Closed-form bounds for a benzenoid C₃₄H₂₀ hydrocarbon of eight rings in the Hubbard model

The molecule is C₃₄H₂₀, with the SMILES c1ccc2c(c1)ccc1ccc3c(ccc4c5c6ccccc6ccc5c5ccccc5c34)c12. Its 34 carbons, numbered in that order, have one π orbital each, and the 41 bonds are 1–2–3–4–5–6, 7–8–…–33, 1–6, 4–34, 5–7, 9–34, 12–33, 13–34, 16–33, 17–26, 18–23 and 27–32. The Hamiltonian is H = −t Σ hᵢⱼ + U Σ nᵢ↑nᵢ↓, where hᵢⱼ = Σσ (c†ᵢσ cⱼσ + h.c.) hops along a bond. Here t = 1 and U = 2, so energies are in units of t.

We bracket E₀, the lowest energy of this finite lattice model with 34 π electrons, from the bond graph and its spectrum. Working figures are rounded, while bounds come from interval arithmetic.

Bounds are rounded outwards (lower ones down, upper ones up), and working figures to the nearest. Gaps and percentages come from the printed bounds.

The graph is bipartite, with the 17 atoms 1, 3, 5, 8, 10, 12, 14, 16, 18, 20, 22, 24, 26, 28, 30, 32 and 34 on one sublattice and 17 on the other, so by Lieb's theorem the ground state has spin 0. Its adjacency matrix A has no zero eigenvalues, and the eigenvalues are ±x, where y = x² solves y¹⁷ − 41y¹⁶ + 758y¹⁵ − … − 3364 = 0. So x = 2.6236, 2.4542, 2.2159, 2.0654, 1.8193, 1.6939, 1.5121, 1.4522, 1.3216, 1.2371, 1.1765, 1.0822, 0.9060, 0.8189, 0.6752, 0.5669 and 0.4920. Dropping the repulsion gives E₀ ≥ −2Σx ≥ −48.226.

At half filling the repulsion equals Σ(nᵢ − 1)². Give each atom all of its repulsion and half of each hop. Its d neighbours act as one orbital with hopping √d/2, so that star's lowest energy is 0.5 − √(0.25 + d). With 20 of degree 2 and 14 of degree 3, E₀ ≥ −20×1.0000 − 14×1.3028 = −38.2392.

Langer and Mattis's bound splits H − 17 by spin, into two copies of Tσ + 0.5Σsᵢ(nᵢσ − ½), where Tσ is one spin's hopping and sᵢ = 2nᵢ,−σ − 1 = ±1 is conserved. With s the diagonal matrix of those signs, each is at least −½tr√(A² + 0.25 − 0.5(As + sA)). Changing sign on one sublattice reverses only the last term, so by concavity it can be dropped:
E₀ ≥ 17 − tr√(A² + 0.25) ≈ 17 − 2(2.6708 + 2.5046 + 2.2716 + 2.1251 + 1.8868 + 1.7662 + 1.5926 + 1.5359 + 1.4130 + 1.3343 + 1.2783 + 1.1921 + 1.0348 + 0.9595 + 0.8402 + 0.7559 + 0.7015) = −34.7264, and the certified bound is E₀ ≥ −34.727.

From above, the free determinant has double occupancy 1/4 on each atom, so E₀ ≤ 17 − 2Σx ≤ −31.225.

The free determinant Φ can also be mixed with Σ(nᵢ↑ − ½)(nᵢ↓ − ½)Φ. Φ's bond orders pᵢⱼ = (sign A)ᵢⱼ run from 0.447 on 26–27 to 0.763 on 7–8. Before rounding, they have Σp⁴ = 5.725 over all pairs and Σp³ = 8.906 over bonds. By Wick's theorem the new state has norm² v = (34 + 2×5.725)/16 = 2.841, and lies (48.226 + 2×8.906)/(4v) = 5.811 above Φ. This two-state mixture has about −31.226 + 2.9055 − √(2.9055² + 4v), and gives E₀ ≤ −32.770.

With the two-state mixture, −34.727 ≤ E₀ ≤ −32.770, a gap of 6.0% of that state's binding energy from separate atoms. Redoing the closed-form constructions at other U gives:

U | E₀ ≥ | ≤ free determinant | ≤ two-state mixture | gap to the best of these
0.25 | −46.161 | −46.100 | −46.131 | 0.065%
0.5 | −44.212 | −43.975 | −44.095 | 0.27%
1 | −40.652 | −39.725 | −40.179 | 1.2%
3 | −30.071 | −22.725 | −25.651 | 17%
4 | −26.362 | −14.225 | −18.661 | 41%